Boundary terms in a cluster bound for the extended Hubbard model of poly(2,5-pentalenylene ethynylene)

An infinite chain of C10H4 units is modelled by one π orbital on each of the sites A, B, C, D, E, F, G, L, M, O (carbon). Each cell's bonds, with the far end's cell offset in brackets, are of five types:
  α: M–O, with t = 3
  β: A–B, A–C, F–L, G–L, with t = 2.4
  γ: B–D, C–E, D–F, E–G, with t = 2.4
  δ: D–E, with t = 2.2
  ζ: L–M, O–A(1), with t = 2.2
Coordination numbers are 3 for A, D, E and L, and 2 for B, C, F, G, M and O.

  H = Σ_bonds [−t T_ij + V q_i q_j] + Σ_sites (U/2) q_i²,

with T_ij = Σ_σ (c†_iσ c_jσ + h.c.) and q_i = n_i − 1. Here V = 5 and U = 11. Energies are in eV. There is n = 1 electron per site, and e is the ground-state energy per site.

Take the cluster D0 E0 F0 L0 M0 O0, with sites numbered 1 to 6 in that order. Sites are named by position, so B1 is site B of cell 1. Which equalities between the means of equivalent operators raise its lower bound on e most, starting from equal weights?

Bounds are rounded outwards (lower ones down, upper ones up). Gaps and percentages come from the printed numbers.

Averaging a ground state over the lattice's symmetries keeps its energy and gives equivalent terms equal means. The equivalent sites are A ~ L, B ~ C ~ F ~ G, D ~ E and M ~ O. So if a cluster operator h has the same total coefficient, for each type of term, as one cell of H − μ Σ q_i, then 10e = ⟨h⟩, which is at least the lowest level λ of h over all sectors of particle number and Sᶻ. Each bound has its own best μ, and a cluster's means refer to a mixture of the lowest states of h with the right density. The cluster has the bonds α 56, β 34, γ 13, δ 12, ζ 45. Equal weights give
  h = −3 T_56 − 9.6(T_13 + T_34) − 2.2 T_12 − 4.4 T_45 + 11 q_4² + 22 q_3² + 5.5(q_1² + q_2² + q_5² + q_6²) + 5(q_1 q_2 + q_5 q_6) + 20(q_1 q_3 + q_3 q_4) + 10 q_4 q_5 − μ[2 q_4 + 4 q_3 + (q_1 + q_2 + q_5 + q_6)],
and e ≥ −3.0059 at μ ≈ 0.00. The largest sector has 400 states. Some of the means that should agree are (uncertified)
  q_1² 0.513, q_2² 0.155;
  q_5² 0.473, q_6² 0.193.

Upper bounds come from trial states. Uncorrelated sites, filled at random so as to minimize just the on-site terms, have energy 0. A Hartree–Fock state (local spins up to 0.30, hardly any net spin) gives e ≤ −1.6669. Matrix-product states of bond dimension 16, 40 and 100 give e ≤ −1.9101, −1.9585 and −1.9668. A gap is the distance from a lower bound to −1.9668, relative to the energy 1.9668 gained over the uncorrelated sites.

If operators O₁ and O₂ are equivalent in the lattice, a multiple of O₁ − O₂ may be added to h, and the best one forces ⟨O₁⟩ = ⟨O₂⟩. We write S_i for the spin at i, X_ij = Σ_σ (c†_iσ c_jσ + h.c.)(n_i,−σ − ½) and Y_ij = Σ_σ (c†_iσ c_jσ + h.c.)(n_i,−σ − n_j,−σ)². For the five types of operator whose means disagree most, among simple ones on up to three orbitals, imposing just the most violated relation gives
  T_26 − T_16, with mean 0.705: e ≥ −2.9740;
  T_25 − T_15, with mean 0.684: e ≥ −2.9304;
  T_14 − T_24, with mean 0.550: e ≥ −2.9659;
  Y_26 − Y_16, with mean 0.538: e ≥ −2.9812;
  q_1² T_45 − q_2² T_45, with mean 0.514: e ≥ −2.9176.
Each step below makes such trials and keeps the best, reoptimizing all coefficients. An arrow is a translation, and ~ another symmetry.
step | O₁ | O₂ | their sites | ⟨O₁⟩, ⟨O₂⟩ before | both after | lower bound | its rise as a share of the starting gap
1 | q_1² T_45 | q_2² T_45 | D0 L0 M0 ~ E0 L0 M0 | 0.639, 0.125 | 0.422 | −2.9176 | 8.5%
2 | Y_14 | Y_24 | D0 L0 ~ E0 L0 | 0.000, −0.686 | −0.030 | −2.7907 | 12%
3 | Y_25 | Y_15 | E0 M0 ~ D0 M0 | 0.014, −0.488 | −0.153 | −2.7310 | 5.7%
4 | q_1 q_4 | q_2 q_4 | D0 L0 ~ E0 L0 | 0.175, −0.183 | −0.002 | −2.7061 | 2.4%
5 | q_1² T_56 | q_2² T_56 | D0 M0 O0 ~ E0 M0 O0 | 0.520, 0.218 | 0.450 | −2.6697 | 3.5%
6 | S_1·S_4 | S_2·S_4 | D0 L0 ~ E0 L0 | 0.079, −0.151 | 0.065 | −2.6601 | 0.9%
7 | q_5² | q_6² | M0 ~ O0 | 0.405, 0.198 | 0.375 | −2.6162 | 4.2%
8 | X_41 | X_42 | L0 D0 ~ L0 E0 | 0.101, −0.020 | 0.023 | −2.6023 | 1.3%
9 | T_14 | T_24 | D0 L0 ~ E0 L0 | −0.088, −0.279 | −0.191 | −2.5882 | 1.4%

At step 4 the largest mismatch, 0.718 between q_1 T_56 and q_2 T_56, would have gained 0.0054, against 0.0249 for the one kept. Steps 1, 2, 3, 4, 5, 6, 8 and 9 bring in operators that h did not contain. Rounded to three decimals, the final certificate, at μ = 0.029, adds to h
  2.045(q_1² T_45 − q_2² T_45) − 0.166(Y_14 − Y_24) + 1.652(Y_25 − Y_15) + 4.92(q_1 q_4 − q_2 q_4) + 1.57(q_1² T_56 − q_2² T_56) + 3.13(S_1·S_4 − S_2·S_4) + 3.429(q_5² − q_6²) + 2.85(X_41 − X_42) + 1.531(T_14 − T_24).
With 0, 1, 2, … electrons the lowest levels are about 115.29, 46.95, 9.48, −12.66, −24.12, −25.882, −25.882, −25.882, −25.47, −15.03, 6.67, 45.98, 114.71. The proved minimum gives e ≥ −25.8822/10 ≥ −2.5883. A separate certificate, not shown, has less rounded coefficients, and its own minimum over all particle numbers gives −2.5882.

Optimizing the weights of H's terms imposes 4 relations and gives −2.9030. Whole families, with P_ij = c†_i↑ c†_i↓ c_j↓ c_j↑ + h.c., S_ij = ½ c†_i σ c_j + h.c. (σ being the Pauli matrices) and R_kij = c†_k↑ c†_k↓ (c_i↓ c_j↑ + c_j↓ c_i↑) + h.c., add to that:
family | more relations | lower bound | share of that gap closed
+ T_ij | 3 | −2.7041 | 21%
+ Y_ij | 3 | −2.7072 | 21%
+ q_k² T_ij | 12 | −2.7243 | 19%
+ q_i q_j | 3 | −2.7416 | 17%
+ q_k T_ij | 12 | −2.7470 | 17%
+ S_k·S_ij | 12 | −2.7554 | 16%
+ R_kij | 12 | −2.7845 | 13%
+ S_i·S_j | 3 | −2.8226 | 8.6%
+ q_k² S_i·S_j | 12 | −2.8293 | 7.9%
+ P_ij | 3 | −2.8571 | 4.9%
+ q_i² q_j² | 3 | −2.8718 | 3.3%
+ X_ij | 8 | −2.8971 | 0.6%
+ the families on up to two orbitals together | 34 | −2.5490 | 38%
+ the families on up to three orbitals together | 109 | −2.5257 | 40%
The first eight families' largest mismatches at the optimized weights are T_26 0.908 against T_16 −0.00001; Y_14 0.000 against Y_24 −0.678; q_1² T_26 0.462 against q_2² T_16 0.000; q_1 q_4 0.210 against q_2 q_4 −0.279; q_2 T_46 0.204 against q_1 T_46 −0.073; S_6·S_15 0.000 against S_6·S_25 −0.270; R_625 0.341 against R_615 −0.00001; S_1·S_4 0.039 against S_2·S_4 −0.121.
The families q_i q_j², q_k q_i q_j and q_k S_i·S_j, with 23 relations in all, gain next to nothing alone and have no row. The last row took 4 s from a warm start, and the nine chosen relations reach 87% of its gain over their starting point.

The gap 0.5589 of the best bound splits among the terms of H by the difference of their uncertified means:
term | coefficient per site | mean in the bound | in the best trial state | part of the gap
q_i² on A and L | 1.1 | 0.40107 | 0.32548 | −0.0831
q_i² on B, C, F and G | 2.2 | 0.42305 | 0.28890 | −0.2951
q_i² on D and E | 1.1 | 0.40372 | 0.32231 | −0.0896
q_i² on M and O | 1.1 | 0.37318 | 0.33471 | −0.0423
T_ij on α bonds | −0.3 | 1.45002 | 1.59184 | −0.0425
q_i q_j on α bonds | 0.5 | −0.25594 | −0.26022 | −0.0021
T_ij on β bonds | −0.96 | 1.09483 | 0.99031 | 0.1003
q_i q_j on β bonds | 2 | −0.20972 | −0.13988 | 0.1397
T_ij on γ bonds | −0.96 | 1.44330 | 1.08601 | 0.3430
q_i q_j on γ bonds | 2 | −0.27248 | −0.15143 | 0.2421
T_ij on δ bonds | −0.22 | 0.53322 | 0.38579 | 0.0324
q_i q_j on δ bonds | 0.5 | −0.12130 | −0.06618 | 0.0276
T_ij on ζ bonds | −0.44 | 0.98062 | 0.63893 | 0.1503
q_i q_j on ζ bonds | 1 | −0.17872 | −0.10055 | 0.0782

Result: −2.5257 ≤ e ≤ −1.9668 eV, a gap of 28%. The lower bound comes from adding the families on up to three orbitals together, by a separate certificate that is not shown. The best mean-field energy found, −1.6669, is too high by 0.2999 to 0.8588.